Casimir bounds for Cr₁₂ as a triangular orthobicupola

All 12 sites are Cr³⁺ (s = 3/2). H = Σ J Sᵢ·Sⱼ over 24 bonds (model values, cm⁻¹):
J = 16 on the path 1–2–…–6, 1–6, 1–7, 1–10, 2–7, 2–10, 3–8, 3–11, 4–8, 4–11, 5–9, 5–12, 6–9, 6–12, 7–8, 7–9, 8–9, 10–11, 10–12, 11–12
Bound E₀, the lowest of its 1.7×10⁷ energies, by splitting H into solvable pieces.

Bounds are rounded outwards (lower ones down, upper ones up). Gaps, the slack and its shares come from the printed numbers.

If H is a sum of pieces, E₀ is at least the sum of their lowest eigenvalues. S(A) sums the spins on the sites A, so S(A)² = Σ s(s+1) + 2Σ Sᵢ·Sⱼ. Two such spins of sizes a and b, coupled to c (written a ⊗ b → c), have S(A)·S(B) = [c(c+1) − a(a+1) − b(b+1)]/2. Images are under the 12 symmetries generated by (1 2)(3 6)(4 5)(8 9)(11 12), (7 10)(8 11)(9 12) and (1 4)(2 3)(5 6)(7 8)(10 11).

Minimizing each bond, E₀ ≥ −24×16×(3/2)×(3/2 + 1) = −1440. That would need S₁·S(2,6,7,10) = −4×3.75 = −15, below its minimum −10.5.

A star is a site with some of its neighbours. A linear program shares the couplings among stars:
  8 S₁·S(2,6,7,10) ≥ −8×(3/2)×(6 + 1) = −84 [6 images]
  8 S₇·S(1,2,8,9) ≥ −8×(3/2)×(6 + 1) = −84 [6 images]
Pairs in several pieces get their full J: 2×8 = 16 on 1–2, 1–6, 1–7, 7–8 (and pairs equivalent by symmetry). So E₀ ≥ −6×84 − 6×84 = −1008. No weights do better: ⟨Sᵢ·Sⱼ⟩ = −2.25 on 1–2, 1–7, 1–10, 2–7, 2–10, 3–4, 3–8, 3–11, 4–8, 4–11, 5–6, 5–9, 5–12, 6–9, 6–12; −3.75 on 1–6, 2–3, 4–5; −3 on 7–8, 7–9, 8–9, 10–11, 10–12, 11–12 obeys all such inequalities at this energy. But it makes S(7,8,9)² = 11.25 + 2×(−3×3) = −6.75, below its minimum 0.75.

Adding triangles:
  8 S₁·S(6,7,10) ≥ −8×(3/2)×(9/2 + 1) = −66 [6 images]
  4 S(1,2,7)² ≥ 4×(1/2)×(3/2) = 3; likewise S(1,2,10)², S(3,4,8)², S(3,4,11)², S(5,6,9)² and S(5,6,12)²
  8 S(7,8,9)² ≥ 8×(1/2)×(3/2) = 6; likewise S(10,11,12)²
Pairs in several pieces get their full J: 2×8 = 16 on 1–2, 1–6, 1–7 (and pairs equivalent by symmetry). Subtract the squares' s(s+1) terms, 120×3.75 = 450. So E₀ ≥ −6×66 + 6×3 + 2×6 − 450 = −816. Bicliques such as S(1,2)·S(7,10) gain nothing.

S(A)², S(B)² and S(A)·S(B) commute, so mixed pieces are solvable too, bonded or not:
  −(17/20) S(1,4)·S(5,6,9,12) + (5/4) S(5,6,9,12)² is least at 3 ⊗ 1 → 4: −(17/20)×3 + (5/4)×2 = −1/20 [3 images]
  −(9/10) S₁·S(2,3,8,9) + (9/40) S(2,3,8,9)² is least at 3/2 ⊗ 3 → 9/2: −(9/10)×(9/2) + (9/40)×12 = −27/20 [12 images]
  (143/20) S₁·S(2,6,7,10) + (53/40) S(2,6,7,10)² is least at 3/2 ⊗ 4 → 5/2: (143/20)×(−15/2) + (53/40)×20 = −217/8 [6 images]
  −(7/5) S(1,6)·S(7,8,9) + (2/5) S(1,6)² + (29/40) S(7,8,9)² is least at 0 ⊗ 1/2 → 1/2: −(7/5)×0 + (2/5)×0 + (29/40)×(3/4) = 87/160 [6 images]
  (93/20) S₇·S(1,2,8,9) + (7/10) S(1,2,8,9)² is least at 3/2 ⊗ 4 → 5/2: (93/20)×(−15/2) + (7/10)×20 = −167/8 [6 images]
  −(27/20) S₁·S₉ ≥ −(27/20)×(3/2)×(3/2) = −243/80 [12 images]
  (1/20) S₇·S₈ ≥ −(1/20)×(3/2)×(3/2 + 1) = −3/16; likewise S₇·S₉, S₈·S₉, S₁₀·S₁₁, S₁₀·S₁₂ and S₁₁·S₁₂
  −(39/5) S₇·S₁₀ ≥ −(39/5)×(3/2)×(3/2) = −351/20; likewise S₈·S₁₁ and S₉·S₁₂
Pairs in several pieces get their full J: 2×143/20 + 5/2 + 2×7/5 − 4×9/10 = 16 on 1–2; 53/20 − 17/20 − 2×9/10 = 0 on 1–3; 2×143/20 + 2×4/5 + 4×9/20 − 2×17/20 = 16 on 1–6; 143/20 + 93/20 + 53/20 + 5/2 + 9/20 − 7/5 = 16 on 1–7; 7/5 + 2×9/20 − 9/10 − 7/5 = 0 on 1–8; 53/20 + 7/5 + 9/20 − 17/20 − 9/10 − 27/20 − 7/5 = 0 on 1–9; 2×93/20 + 3×29/20 + 7/5 + 2×9/20 + 1/20 = 16 on 7–8; 2×53/20 + 5/2 − 39/5 = 0 on 7–10 (and pairs equivalent by symmetry). Subtract the squares' s(s+1) terms, (369/4)×(15/4) = 5535/16. So E₀ ≥ −3×1/20 − 12×27/20 − 6×217/8 + 6×87/160 − 6×167/8 − 12×243/80 − 6×3/16 − 3×351/20 − 5535/16 = −2949/4.

Any state's mean energy bounds E₀ from above. A collinear state with 3, 4, 6, 7, 10 down frustrates 1–2, 3–4, 5–9, 5–12, 8–9, 11–12 and gives −18×36 + 6×36 = −432. In a coupled state Sᵢ acts as gᵢS(A) (projection theorem), with g = 1 at first. Joining A to B adds the energy K times the product S(A)·S(B), where K = Σ J gᵢgⱼ over the bonds between them:
  Align S(4,9,12) to 9/2: g = 1/3.
  Align S(6,7,10) to 9/2: g = 1/3.
  Align S(8,11) to 3: g = 1/2.
  S₁ with S(6,7,10), 3/2 ⊗ 9/2 → 3: product (12 − 3.75 − 24.75)/2 = −8.25, K = 3×16×(1/3) = 16, energy −132; g scales by (3.75 − 8.25)/12 = −3/8 and 11/8.
  S(1,6,7,10) with S₃, 3 ⊗ 3/2 → 9/2: product (24.75 − 12 − 3.75)/2 = 4.5, K = 0, energy 0; g scales by (12 + 4.5)/24.75 = 2/3 and 1/3.
  S(1,3,6,7,10) with S₂, 9/2 ⊗ 3/2 → 3: product (12 − 24.75 − 3.75)/2 = −8.25, K = 16×(−1/4) + 16×(1/3) + 2×16×(11/36) = 100/9, energy −275/3; g scales by (24.75 − 8.25)/12 = 11/8 and −3/8.
  S(4,9,12) with S₅, 9/2 ⊗ 3/2 → 3: product (12 − 24.75 − 3.75)/2 = −8.25, K = 3×16×(1/3) = 16, energy −132; g scales by (24.75 − 8.25)/12 = 11/8 and −3/8.
  S(1,2,3,6,7,10) with S(4,5,9,12), 3 ⊗ 3 → 3: product (12 − 12 − 12)/2 = −6, K = 16×(11/24)×(11/24) + 16×(−3/8)×(121/288) + 4×16×(121/288)×(11/24) = 5687/432, energy −5687/72; g scales by 1/2 and 1/2.
  S(1…7,9,10,12) with S(8,11), 3 ⊗ 3 → 0: product (0 − 12 − 12)/2 = −12, K = 6×16×(11/48)×(1/2) + 2×16×(121/576)×(1/2) = 517/36, energy −517/3.
So E₀ ≤ −2×132 − 275/3 − 5687/72 − 517/3 = −43703/72, with S = 0.

method | certified E₀ | relative gap to −667.04
24 bonds | ≥ −1440.00 | 116%
+ 132 stars | ≥ −1008.00 | 51%
+ 8 triangles | ≥ −816.00 | 22%
+ 9 bicliques | ≥ −816.00 | 22%
54 pieces as above | ≥ −737.25 | 11%
best mixed pieces found on pairs, ≤ 6 connected sites, stars or bicliques (<0.1 s) | ≥ −735.51 | 10%
SDP, ⟨O†O⟩ ≥ 0 for O linear in the spins (10 moments, <0.1 s) | ≥ −894.74 | 34%
SDP, O quadratic (236 moments, 0.3 s) | ≥ −678.18 | 1.7%
collinear | ≤ −432.00 | 35%
coupled | ≤ −606.98 | 9.0%
matrix-product state (80 multiplets kept, S = 0, 4 s) | ≤ −667.04 | 0

Uncertified ⟨Sᵢ·Sⱼ⟩, averaged over images, in the matrix-product state (coupled state in brackets): 1.28 (0.58) on 1–2, −2.81 (−2.75) on 1–6, −2.41 (−1.99) on 1–7, −1.37 (−1.26) on 7–8. The last split's slack, −667.04 + 737.25 = 70.21, divides among its pieces by how far their means in that state (from unrounded correlations) exceed their minima:
piece | mean | minimum | share with images
−1.4 S(1,6)·S(7,8,9) + 0.4 S(1,6)² + 0.725 S(7,8,9)² | 4.33 | 87/160 | 32%
−0.85 S(1,4)·S(5,6,9,12) + 1.25 S(5,6,9,12)² | 3.7 | −0.05 | 16%
−1.35 S₁·S₉ | −2.26 | −3.0375 | 13%
4.65 S₇·S(1,2,8,9) + 0.7 S(1,2,8,9)² | −19.4 | −20.875 | 13%
7.15 S₁·S(2,6,7,10) + 1.325 S(2,6,7,10)² | −25.8 | −27.125 | 11%
−0.9 S₁·S(2,3,8,9) + 0.225 S(2,3,8,9)² | −0.77 | −1.35 | 10%
−7.8 S₇·S₁₀ | −16.79 | −17.55 | 3%
0.05 S₇·S₈ | −0.07 | −0.1875 | 1%
Rounding makes the shares total 99%.